An exciton moving across a magnetic field

An electron and a hole with mass ratio m_h/m_e = 1.5 have pseudomomentum K = 1 across a field B = 2, which puts their guiding centres K/B = 0.5 apart. In units with reduced mass and Coulomb coupling 1, their relative motion has H = ½(p + A)² + 0.48(x − 0.5)² + 0.48y² − 1/r, with A = (−0.2y, 0.2x, 0). Enclose E, the lowest level with even parity under z → −z, in the 3D continuum.

Bounds, including intermediate ones, are rounded outwards (lower ones down, upper ones up), and each ε up to which W ≥ 0 is proved is rounded down. Gaps and percentages come from the printed numbers.

Expanded, H = H₀ − 1/r with H₀ = ½p² + ½ρ² − 0.48x + 0.2L_z + 0.12, where ρ² = x² + y². Its normal modes have Ω⁴ − 2.08Ω² + 0.9216 = 0, or Ω = 0.8 and 1.2, and motion along z is free. So its spectrum in the sector starts at E₀ = 1.

By the diamagnetic inequality, 0.36(p + A)² − 1/r ≥ −0.5/0.72. The rest of H is at least 0.5214, so E ≥ −0.1731. Giving 0.35p² to the attraction puts its level n = 1 at −0.5/0.7. Then H₀ − 0.35p² has Ω⁴ − 0.68Ω² + 0.0676 = 0, or Ω = 0.3477 and 0.7477; and a classical minimum of −21/1625, so it's at least 0.5347. Together, E ≥ −0.1796. From above, the trial function e^(−λr) with nℓ, m = 1s, 0 has ⟨H⟩ = 0.5λ² − λ + 0.12 + 1/λ², and λ = 1.5 gives E ≤ 0.1895.

To prove E ≥ ε, show that H − ε has no negative eigenvalue. For a share t of the kinetic energy, write H − ε = [t(p² + λ²)/2 − 1/r] + W. The bracket is diagonal in the Sturmians, which are Coulomb functions with the common exponent λ and ⟨1/r⟩ = 1. Its entries are tλn − 1, with n = radial nodes + ℓ + 1, so only the first few are negative. If W ≥ 0, then W ≥ WP(PWP)⁻¹PW for any projector P (Aronszajn), and with P on a few Sturmians that leaves a finite matrix. For one function φ, with w = ⟨s, Wφ⟩ on each Sturmian s, the determinant changes sign, so that one negative eigenvalue is lifted, if ⟨φ, Wφ⟩ + Σw²/(tλn − 1) < 0. Sturmians left out of a table have w = 0.

Take t = 0.455, λ = 1.8 and ε = −0.007. Then H₀ − 0.2275p² has Ω⁴ − 1.17Ω² + 0.255025 = 0, or Ω = 0.53824 and 0.93824; and a classical minimum of −0.0043248, so it's at least 0.73391. That is at least ε + tλ²/2 = 0.7301, so W ≥ 0. For the single Sturmian φ with nℓ, m = 1s, 0, which L_z annihilates,
  Wφ = [0.981/r − 1.493 + ½ρ² − 0.48x]φ.
The table has each operator's element between s and φ at λ = 1. By scaling, w is their sum with the weights −1.493/1.8 ≈ −0.82944, 0.5/1.8³ ≈ 0.085734 and −0.48/1.8² ≈ −0.14815, plus 0.981 for s = φ.
s (nℓ, m) | overlap | ρ² | x | w | tλn − 1 | w²/(tλn − 1)
1s, 0 | 1 | 2 | 0 | 0.3230 | −0.181 | −0.5764
2s, 0 | −√2/2 | −3√2 | 0 | 0.2228 | 0.638 | 0.07781
2p, 1 | 0 | 0 | −1 | 0.1482 | 0.638 | 0.03443
2p, −1 | 0 | 0 | 1 | −0.1482 | 0.638 | 0.03443
3s, 0 | 0 | 2√3 | 0 | 0.2970 | 1.457 | 0.06054
3p, 1 | 0 | 0 | 1/2 | −0.07408 | 1.457 | 0.003767
3p, −1 | 0 | 0 | −1/2 | 0.07408 | 1.457 | 0.003767
3d, 0 | 0 | −√6 | 0 | −0.2100 | 1.457 | 0.03027
4s, 0 | 0 | −1 | 0 | −0.08573 | 2.276 | 0.0032
4d, 0 | 0 | 1 | 0 | 0.08573 | 2.276 | 0.0032
The last column and ⟨φ, Wφ⟩ = 0.3230 add up to −0.0020 < 0. That lifts the bracket's only negative entry, so E ≥ −0.007.

Now P takes all Sturmians with n ≤ N. The upper bound is Rayleigh–Ritz's in the same shells, with its own λ, and both are checked in interval arithmetic.
N | functions | λ | t | lower | upper | gap/binding | seconds, given λ
1 | 1 | 1.8 | 0.455 | −0.006 | 0.19 | 0.20 | 0.04
2 | 4 | 2.4 | 0.288 | 0.011 | 0.095 | 0.088 | 0.04
3 | 10 | 2 | 0.377 | 0.030 | 0.059 | 0.030 | 0.05
5 | 35 | 2 | 0.37 | 0.0392 | 0.0428 | 0.0038 | 0.04
7 | 84 | 3 | 0.19 | 0.04103 | 0.04143 | 4.2e-4 | 0.08
10 | 220 | 2.5 | 0.26 | 0.041277 | 0.0412934 | 1.7e-5 | 0.3
14 | 560 | 3 | 0.19 | 0.04128842 | 0.04128876 | 3.5e-7 | 2
The binding energy obeys 0.95871124 ≤ E₀ − E ≤ 0.95871158, and relative gaps use its lower end. The earlier lower bounds fall short of the best upper one by 22% (diamagnetic inequality), 23% (shared kinetic energy) and 5.0% (one-function projection).

Perturbation theory from −1/2 adds 1.12 at first order, and −43/12 (ℓ = 0), −0.5184 (ℓ = 1) and −5/6 (ℓ = 2) at second order. Its total, −4.32, is below the best lower bound by 455% of the binding energy.

Keeping only the lowest angular momenta, at N = 10 and the same λ, with t searched afresh:
max ℓ | its weight in ψ at N = 14 (uncertified) | lower | upper
0 | 0.9408 | −0.002 | 0.129
1 | 0.0386 | 0.028 | 0.072
2 | 0.0179 | 0.0380 | 0.0473
3 | 0.0017 | 0.0402 | 0.0435
4 | 7.5e-4 | 0.04090 | 0.04190

At N = 10 and λ = 2.5, a small t leaves more Sturmians with tλn < 1, and a large t makes W ≥ 0 fail sooner:
t | 1/(tλ) | W ≥ 0 is proved up to ε = | lower
0.03 | 13.3 | 0.8909 | none found
0.07 | 5.71 | 0.7452 | 0.04115
0.1 | 4.00 | 0.6356 | 0.041221
0.26 | 1.54 | 0.0459 | 0.041277
0.52 | 0.769 | −0.9379 | −0.939

The best Ritz function's moments (uncertified), with the first trial's in brackets, are ⟨1/r⟩ ≈ 1.34 (1.50), ⟨x²⟩ ≈ 0.421 (0.444), ⟨y²⟩ ≈ 0.347 (0.444), ⟨z²⟩ ≈ 0.635 (0.444), ⟨x⟩ ≈ 0.241 (0) and ⟨L_z⟩ ≈ −0.0121 (0).

Other levels, bounded the same way:
sector | level | lower | upper | level − E ≥ | ≤
odd in z | 1 | 0.7108 | 0.7162 | 0.6695 | 0.6750

Varying K/B, which leaves E₀ the same:
K/B | binding at least | at most
0.05 | 1.02156 | 1.02157
0.3 | 0.99902 | 0.99903
0.5 | 0.95871 | 0.95872
0.65 | 0.91660 | 0.91662